Five strictly correlated electrons in a power-law dot

In the continuous plane, five electrons have a density ρ ∝ (1 + r²/4)⁻⁵. Pairs at distance d repel with w = 1/d − 1/√(d² + 4). V is the least mean repulsion of any plan, a joint distribution of the 5 positions with density ρ.

Bounds on V are rounded outwards (lower ones down, upper ones up), and percentages come from the printed numbers unless stated otherwise.

A first bound uses only ∫r²ρ = 5·(4/3) = 20/3. As Σ_{i<j} d² = 5Σ|r_i|² − |Σr_i|², the mean d² of the 10 pairs is at most (1/2)·(20/3) ≈ 3.33, and since w is falling and convex in d², V is at least 10 times w at that d²: V ≥ 1.78.

Upper bounds. The mean number N(r) within r is 1, 2, … at r = 0.479, 0.738, 1.01, 1.41. Cut ρ into 2000 thin annuli of equal weight, deal them into 400 equally likely configurations, optimize each one's angles and rotate it at random. Placing electrons at N(r) = t, 1 + t, 2 + t, … for 0 < t < 1 gives V ≤ 3.30800, the zigzag t, 2 − t, 2 + t, 4 − t, 4 + t gives 3.21266, and annealing the deal gives 3.20080 (4 s).

Lower bounds. Suppose w ≥ g = u(r) + u(r′) + Σ_{l≤L} K_l(r, r′) cos lθ at all radii and mutual angles θ, where each kernel K_l is positive semidefinite. Summed over all pairs and self-pairs, its term is a sum of squared multipole moments, which average at least those of ρ (zero for l > 0). So V ≥ 4∫ρu + ½∬ρρK₀ − ½Σ∫ρK_l(r, r). A semidefinite program finds g in 18 radial splines, and interval arithmetic checks it everywhere, lowering it slightly where needed. Gaps to the best plan are relative to its repulsion:
L | unknowns | V ≥ | gap | time | g at r = r′ = 0.87
0 | 171 | 2.26794 | 29% | 4 s | 0.197
1 | 342 | 3.07354 | 4.0% | 5 s | 0.371 + 0.226 cos θ
2 | 513 | 3.19852 | 0.071% | 7 s | 0.463 + 0.342 cos θ + 0.076 cos 2θ
3 | 684 | 3.19855 | 0.070% | 7 s | 0.464 + 0.343 cos θ + 0.077 cos 2θ
4 | 855 | 3.19856 | 0.070% | 13 s | 0.463 + 0.343 cos θ + 0.077 cos 2θ
Terms of g under 0.0005 in size are left out.

So 3.19856 ≤ V ≤ 3.20080. What follows is uncertified. In the best plan, multipole fluctuations account for 9% of the unrounded gap (l = 0), 27% (l = 1) and 3% (l = 2). The rest is any other l, w − g on the plan's pairs, and discretization.

The bound's derivative approximates the Kantorovich potential v = δV/δρ; a trap −v would balance the repulsion. The last three columns are averages over the best plan, for an electron at r and for the count within r:
r | N(r) | ρ | v − v(2.2) | outward force | distance to nearest neighbour | count's variance
0.2 | 0.20 | 1.5 | 2.39 | 1.0 | 0.91 | 0.16
0.36 | 0.60 | 1.4 | 2.19 | 1.5 | 0.91 | 0.24
0.5 | 1.08 | 1.2 | 1.96 | 1.7 | 0.95 | 0.07
0.62 | 1.54 | 1.0 | 1.74 | 1.9 | 0.91 | 0.25
0.74 | 2.01 | 0.84 | 1.52 | 1.8 | 0.94 | 0.33
0.87 | 2.50 | 0.67 | 1.29 | 1.7 | 1.0 | 0.34
1 | 2.95 | 0.52 | 1.08 | 1.5 | 1.0 | 0.19
1.2 | 3.54 | 0.34 | 0.792 | 1.3 | 1.2 | 0.31
1.4 | 3.99 | 0.22 | 0.559 | 1.0 | 1.3 | 0.26
1.7 | 4.43 | 0.10 | 0.290 | 0.76 | 1.5 | 0.25
2.2 | 4.79 | 0.030 | 0 | 0.43 | 1.9 | 0.17

How closely the rounded series for g follow w at r = r′ = 0.87:
θ | w | L = 1 | L = 2 | L = 4
15° | 3.906 | 0.589 | 0.859 | 0.861
30° | 1.733 | 0.567 | 0.797 | 0.799
45° | 1.027 | 0.531 | 0.705 | 0.706
60° | 0.691 | 0.484 | 0.596 | 0.596
75° | 0.502 | 0.429 | 0.486 | 0.485
90° | 0.387 | 0.371 | 0.387 | 0.386
105° | 0.313 | 0.313 | 0.309 | 0.308
120° | 0.264 | 0.258 | 0.254 | 0.253
150° | 0.212 | 0.175 | 0.205 | 0.204
180° | 0.197 | 0.145 | 0.197 | 0.197

Each program's dual is a relaxed pair distribution. In any plan 5 + 2⟨Σ_{i<j} cos lθ⟩ is a mean square, but these distributions need to keep it nonnegative only for l ≤ L:
l | L = 1 | L = 2 | L = 4 | plan
1 | 0.5 | 0.8 | 0.8 | 0.9
2 | −9 | 0.9 | 0.9 | 0.7
3 | 13 | 1.5 | 1.2 | 1.0
4 | 13 | 18 | 17 | 16
5 | −5 | 2.3 | 0.7 | 1.3
6 | 6 | 7 | 6 | 3.0

Some of the plan's configurations, as radii and angles from the outermost, with their repulsion before rounding:
1.3 at 0°, 1.2 at 92°, 0.90 at 272°, 0.82 at 180°, 0.14 at 33°: repulsion 3.38
1.5 at 0°, 1.4 at 98°, 0.76 at 276°, 0.73 at 182°, 0.25 at 45°: repulsion 3.30
1.9 at 0°, 1.2 at 101°, 0.83 at 277°, 0.59 at 182°, 0.33 at 26°: repulsion 3.19
2.0 at 0°, 1.3 at 107°, 0.77 at 282°, 0.55 at 185°, 0.39 at 33°: repulsion 3.12
2.0 at 0°, 1.5 at 118°, 0.66 at 291°, 0.55 at 190°, 0.45 at 48°: repulsion 3.07